Adsorbed layer on the checkerboard lattice, with a hard core, V₂, V₃ and V₄

The infinite checkerboard lattice consists of the integer points (x, y) with x + y odd, with metric R² = x² + y². Only symmetries that also keep the grid of points with x and y both even count. Each site has an occupation n = 0 or 1, and H = Σ V nᵢnⱼ, counting each pair once, with couplings labelled by symmetry class. No two particles may form a pair of class 1. The particles model adatoms on the bridge sites of an fcc(100) face, ignoring any lower symmetry of the substrate.

class | R² | example | pairs per site
1 | 2 | (1,0) to (0,1) | 2
2 | 4 | (−1,0) to (1,0) | 1
3 | 8 | (−1,0) to (1,2) | 2
4 | 10 | (3,0) to (0,1) | 4

Bound the least energy per site E₀ at each coverage θ from 0 to close packing, for (V₂, V₃, V₄) = (20, 7, −6), (10, 10, 1), (8, −1, 4), (−3, 1, 1), (3, 1, 2) and (20, −7, −7).

With spatial averages θ = ⟨n⟩ and P = ⟨nᵢnⱼ⟩, the energy per site is E = V₂P₂ + 2V₃P₃ + 4V₄P₄. An inequality that holds in every state of a small cluster can be averaged over all the cluster's symmetry images. That makes it a linear constraint on these moments in any configuration, periodic or not. Below, a, b, c, … are the values on a cluster's sites, in order, and brackets give the classes of their pairs. Coexisting domains of two structures attain the chord between their points (θ, E). Kanamori's method proves a chord to be E₀ by writing E minus the chord as a sum of nonnegative terms.

For (20, 7, −6), E = 20P₂ + 14P₃ − 24P₄. A search of periodic cells suggests these structures, with moments (θ, P₂, P₃, P₄):
I: the empty lattice; (0, 0, 0, 0); E = 0
II: particles only at (3,0), (−2,1), (0,1), (3,2), with periods (4,4), (4,−4) (16-site 2√2×2√2 cell); (1/4, 0, 0, 1/8); E = −3
III: particles only where y ≡ 0 mod 3 (6-site cell); (1/3, 1/6, 0, 1/6); E = −2/3
IV: particles only where x ≡ 1 mod 2 (2-site cell); (1/2, 1/2, 1/2, 0); E = 17

On the triangle a (0,−1), b (3,0), c (1,2) [bc in class 3; ab, ac in 4], the integer N = b+c−a has ⟨N⟩ = θ and ⟨N²⟩ = 3θ + 2P₃ − 4P₄, so N(N−1) ≥ 0 gives L₁ = θ + P₃ − 2P₄ ≥ 0.
Chord I–II is exact, as E + 12θ = 12L₁ + 20P₂ + 2P₃ ≥ 0.
On the square a (0,−1), b (−1,0), c (1,0), d (0,1) [ab, ac, bd, cd excluded; ad, bc in 2], N = a+b+c+d has ⟨N⟩ = 4θ and ⟨N²⟩ = 4θ + 4P₂, so (N−1)(N−2) ≥ 0 gives L₂ = 1 − 4θ + 2P₂ ≥ 0.
Chord II–III is exact, as E − (28θ − 10) = 12L₁ + 10L₂ + 2P₃ ≥ 0.
On (1,0), (3,0), (0,1) [ac excluded; ab in 2; bc in 4], (a−b+c)(a−b+c−1) ≥ 0 gives L₃ = θ − P₂ − P₄ ≥ 0.
On (0,−1), (1,0), (2,1) [ab, bc excluded; ac in 3], (a+b+c−1)(a+b+c−2) ≥ 0 gives L₄ = 1 − 3θ + P₃ ≥ 0.
Chord III–IV is exact, as E − (106θ − 36) = 22L₂ + 24L₃ + 14L₄ ≥ 0.
Also 1/2 − θ = (1/2)L₂ + L₃ + P₄, so IV is close-packed.

So at chemical potential μ the ground state has θ = 1/4 for −12 < μ < 28 and θ = 1/3 for 28 < μ < 106. A linear program at fixed θ also bounds E₀, starting from the range that the one-site moment leaves each term alone (Fréchet's inequalities). The table gives its bound at the θ of II, III and IV as larger clusters are admitted, and the worst gap there, relative to |E| = 17 of IV.

θ | 1/4 | 1/3 | 1/2 | gap
each term alone (Fréchet) | −6 | −8 | −12 | 171%
plus L on ≤ 3 sites | −3 | −4 | −5 | 129%
plus L on ≤ 4 sites | −3 | −2/3 | 17 | 0

For (10, 10, 1), E = 10P₂ + 20P₃ + 4P₄. The candidates are:
I: θ = 0, E = 0
V: particles only where y ≡ 1 mod 4 (4-site cell); (1/4, 0, 0, 0); E = 0
III: θ = 1/3, E = 7/3
IV: θ = 1/2, E = 15

Chord I–V is exact, as E = 10P₂ + 20P₃ + 4P₄ ≥ 0.
On a (2,−1), b (−1,0), c (0,1), d (1,2) [bc, cd excluded; ac, bd in 3; ab, ad in 4], N = a+b+c+d has ⟨N⟩ = 4θ and ⟨N²⟩ = 4θ + 4P₃ + 4P₄, so (N−1)(N−2) ≥ 0 gives L₅ = 1 − 4θ + 2P₃ + 2P₄ ≥ 0.
Chord V–III is exact, as E − (28θ − 7) = 5L₂ + 2L₅ + 16P₃ ≥ 0.
Chord III–IV is exact, as E − (76θ − 23) = 5L₂ + 16L₄ + 2L₅ ≥ 0.
So θ = 1/4 for 0 < μ < 28 and θ = 1/3 for 28 < μ < 76. At θ = 1/2 the linear program's bound, with Fréchet's inequalities always kept, drops from 15 to 10 without L₂. No other single L matters there.

For (8, −1, 4), E = 8P₂ − 2P₃ + 16P₄. The candidates are:
I: θ = 0, E = 0
VI: particles only at (1,0), with periods (2,2), (2,−2) (4-site √2×√2 cell); (1/4, 0, 1/4, 0); E = −1/2
IV: θ = 1/2, E = 3

On (−1,0), (1,2) [in class 3], L₆ = ⟨a(1−b)⟩ = θ − P₃ ≥ 0.
Chord I–VI is exact, as E + 2θ = 2L₆ + 8P₂ + 16P₄ ≥ 0.
Chord VI–IV is exact, as E − (14θ − 4) = 4L₂ + 2L₆ + 16P₄ ≥ 0.
So θ = 1/4 for −2 < μ < 14. At θ = 1/2 the linear program's bound drops from 3 to −1 without L₂. No other single L matters there.

For (−3, 1, 1), E = −3P₂ + 2P₃ + 4P₄. The candidates are:
I: θ = 0, E = 0
VII: particles only where y ≡ 0 mod 4 (4-site cell); (1/4, 1/4, 0, 0); E = −3/4
IV: θ = 1/2, E = −1/2

Chord I–VII is exact, as E + 3θ = 3L₃ + 2P₃ + 7P₄ ≥ 0.
Chord VII–IV is exact, as E − (θ − 1) = 3L₃ + L₅ + 5P₄ ≥ 0.
So θ = 1/4 for −3 < μ < 1.

For (3, 1, 2), E = 3P₂ + 2P₃ + 8P₄. The candidates are:
I: θ = 0, E = 0
V: θ = 1/4, E = 0
IV: θ = 1/2, E = 5/2

Chord I–V is exact, as E = 3P₂ + 2P₃ + 8P₄ ≥ 0.
Chord V–IV is exact, as E − (10θ − 5/2) = (3/2)L₂ + L₅ + 6P₄ ≥ 0.
So θ = 1/4 for 0 < μ < 10. At θ = 1/2 the linear program's bound drops from 5/2 to 1 without L₂. No other single L matters there.

For (20, −7, −7), E = 20P₂ − 14P₃ − 28P₄. The candidates are:
I: θ = 0, E = 0
VIII: particles only where 3x + y ≡ 1 mod 8 (8-site cell); (1/4, 0, 1/8, 1/8); E = −21/4
IV: θ = 1/2, E = 3

On (−2,−1), (1,0), (0,1) [bc excluded; ac in 3; ab in 4], (b+c−a)(b+c−a−1) ≥ 0 gives L₇ = θ − P₃ − P₄ ≥ 0.
On a (0,−1), b (1,0), c (3,0), d (0,1), e (2,1), f (1,2) [ab, bd, be, ce, df, ef excluded; bc in 2; ae in 3; ac, af, cd in 4], L₈ = ⟨ac(1−d)(1−f) + a(1−c)(1−e)(1−f) + c(1−a)(1−b)(1−d)⟩ = 2θ − P₂ − P₃ − 3P₄ ≥ 0.
Chord I–VIII is exact, as E + 21θ = 7L₇ + 7L₈ + 27P₂ ≥ 0.
Chord VIII–IV is exact, as E − (33θ − 27/2) = (27/2)L₂ + 7L₇ + 7L₈ ≥ 0.
So θ = 1/4 for −21 < μ < 33. At θ = 1/4 the linear program's bound drops from −21/4 to −35/6 without L₇ and −35/6 without L₈. No other single L matters there.

The searches whose results were kept took 0.06 s, with candidate clusters and inequalities already listed.